Thermal magnetization of the spin-½ transverse-field Ising model on the alternating chain at T = 3/2

The infinite alternating chain has sites A and B in each cell (x). With a bare letter meaning cell 0, the bonds of type 1 are the translates of A–B; those of type 2 are the translates of A–B(−1). Each site has Pauli matrices X, Y, Z, and H is the sum of −XᵢXⱼ over bonds of type 1, (1/2) XᵢXⱼ over bonds of type 2 and −Zᵢ over sites. Bound ⟨Z₁⟩, where spin 1 is on A, in any equilibrium state at temperature T = 3/2 that has all of H's symmetries.

Bounds are rounded outwards (lower ones down, upper ones up), unless marked "about". Gaps come from the printed numbers.

In equilibrium no local operator a can lower the free energy, which gives the energy–entropy balance ⟨a†[H,a]⟩/T ≥ ⟨a†a⟩ ln(⟨a†a⟩/⟨aa†⟩). The right side is convex, and so at least its tangent (1 + t)⟨a†a⟩ − c⟨aa†⟩ whenever c ≥ eᵗ.

Number the nearby sites 2 = B, 3 = B(−1), 4 = A(1). Then [H, X₁] = −2iY₁ and [H, Z₁] = 2iY₁X₂ − iY₁X₃, and so on. Symmetry, with complex conjugation, reduces the averages needed below to m₁ = ⟨Z₁⟩, m₂ = ⟨X₁X₂⟩, m₃ = ⟨Y₁Y₂⟩, m₄ = ⟨Z₁Z₂⟩, m₅ = ⟨X₁X₃⟩, m₆ = ⟨Z₁X₂X₃⟩ and m₇ = ⟨X₁Z₂X₃⟩. Each inequality is scaled to whole numbers.

For a lower bound:
a = X₂ + X₁ + X₁Z₂ + iY₁Z₂ has ⟨a†a⟩ = 4 + 2m₂ + 2m₃ − 2m₄, ⟨aa†⟩ = 4 + 4m₁ + 2m₂ − 2m₃ + 2m₄ and ⟨a†[H,a]⟩ = −4 + 2m₁ − 2m₃ + 4m₄ − 3m₅ + m₆ + 2m₇, and with t = −1/8, c = 23/26 gives −410 + 760m₁ + 3m₂ − 757m₃ + 965m₄ − 312m₅ + 104m₆ + 208m₇ ≥ 0.
a = X₂ + iY₂ − X₁ − iY₁ has ⟨a†a⟩ = 4 − 4m₁ − 2m₂ − 2m₃, ⟨aa†⟩ = 4 + 4m₁ − 2m₂ − 2m₃ and ⟨a†[H,a]⟩ = −8 + 4m₁ + 8m₂ + 4m₃ + 4m₄ − 2m₅ + 2m₆, and with t = −1/2, c = 5/8 gives −58 + 86m₁ + 61m₂ + 29m₃ + 32m₄ − 16m₅ + 16m₆ ≥ 0.
a = X₁X₂ + iX₁Y₂ + iY₁X₂ − Y₁Y₂ has ⟨a†a⟩ = 4 − 8m₁ + 4m₄, ⟨aa†⟩ = 4 + 8m₁ + 4m₄ and ⟨a†[H,a]⟩ = −16 + 32m₁ + 4m₂ − 4m₃ − 16m₄ − 4m₅ + 4m₇, and with t = −1, c = 3/8 gives −55 + 146m₁ + 16m₂ − 16m₃ − 55m₄ − 16m₅ + 16m₇ ≥ 0.
The positive operator (1 − Z₂)(1 + X₁X₃) gives 1 − m₁ + m₅ − m₇ ≥ 0.
Stationarity, ⟨[H, X₁Y₂]⟩ = 0, gives 2m₁ − 2m₂ + 2m₃ − m₆ = 0.
Added with weights 1, 8, 22, 547, 421, these make −1537 + 4955m₁ + m₂ − 35m₃ + 11m₄ − 245m₅ − 189m₆ + 13m₇ ≥ 0. As no m exceeds 1 in size, m₁ ≥ 1043/4955, about 0.210.

For an upper bound:
a = X₂ − iY₂ has ⟨a†a⟩ = 2 + 2m₁, ⟨aa†⟩ = 2 − 2m₁ and ⟨a†[H,a]⟩ = 4 + 4m₁ + 2m₂ − m₅, and with t = 2, c = 15/2 gives 35 − 55m₁ + 4m₂ − 2m₅ ≥ 0.
As no m exceeds 1 in size, m₁ ≤ 41/55, about 0.745.

Imposing this for every a on k connected sites, at 12 equally spaced t up to ±2.2, with stationarity and positive density matrices on k + 1 sites, is a semidefinite program. Gaps are relative to a 14-site cluster's uncertified 0.52.
k | shapes of k sites | unknown averages | m₁ ≥ | m₁ ≤ | gap | time
1 | 1 | 7 | 0.258 | 0.699 | 85% | 0.05 s
2 | 2 | 17 | 0.410 | 0.573 | 31% | 0.1 s
3 | 1 | 67 | 0.460 | 0.546 | 17% | 0.7 s

At k = 3, the range is [−0.886, 0.886] without the balance inequalities, [0.460, 0.886] with only the negative t, [0.333, 0.546] with only the positive t, and [0.459, 0.562] with four t up to ±1.8. Leaving out stationarity gives [0.433, 0.570]. At other temperatures, with the t spaced to suit, it is [0.159, 0.167] at T = 6, [0.291, 0.321] at T = 3, [0.590, 0.754] at T = 3/4 and [0.653, 0.858] at T = 3/8.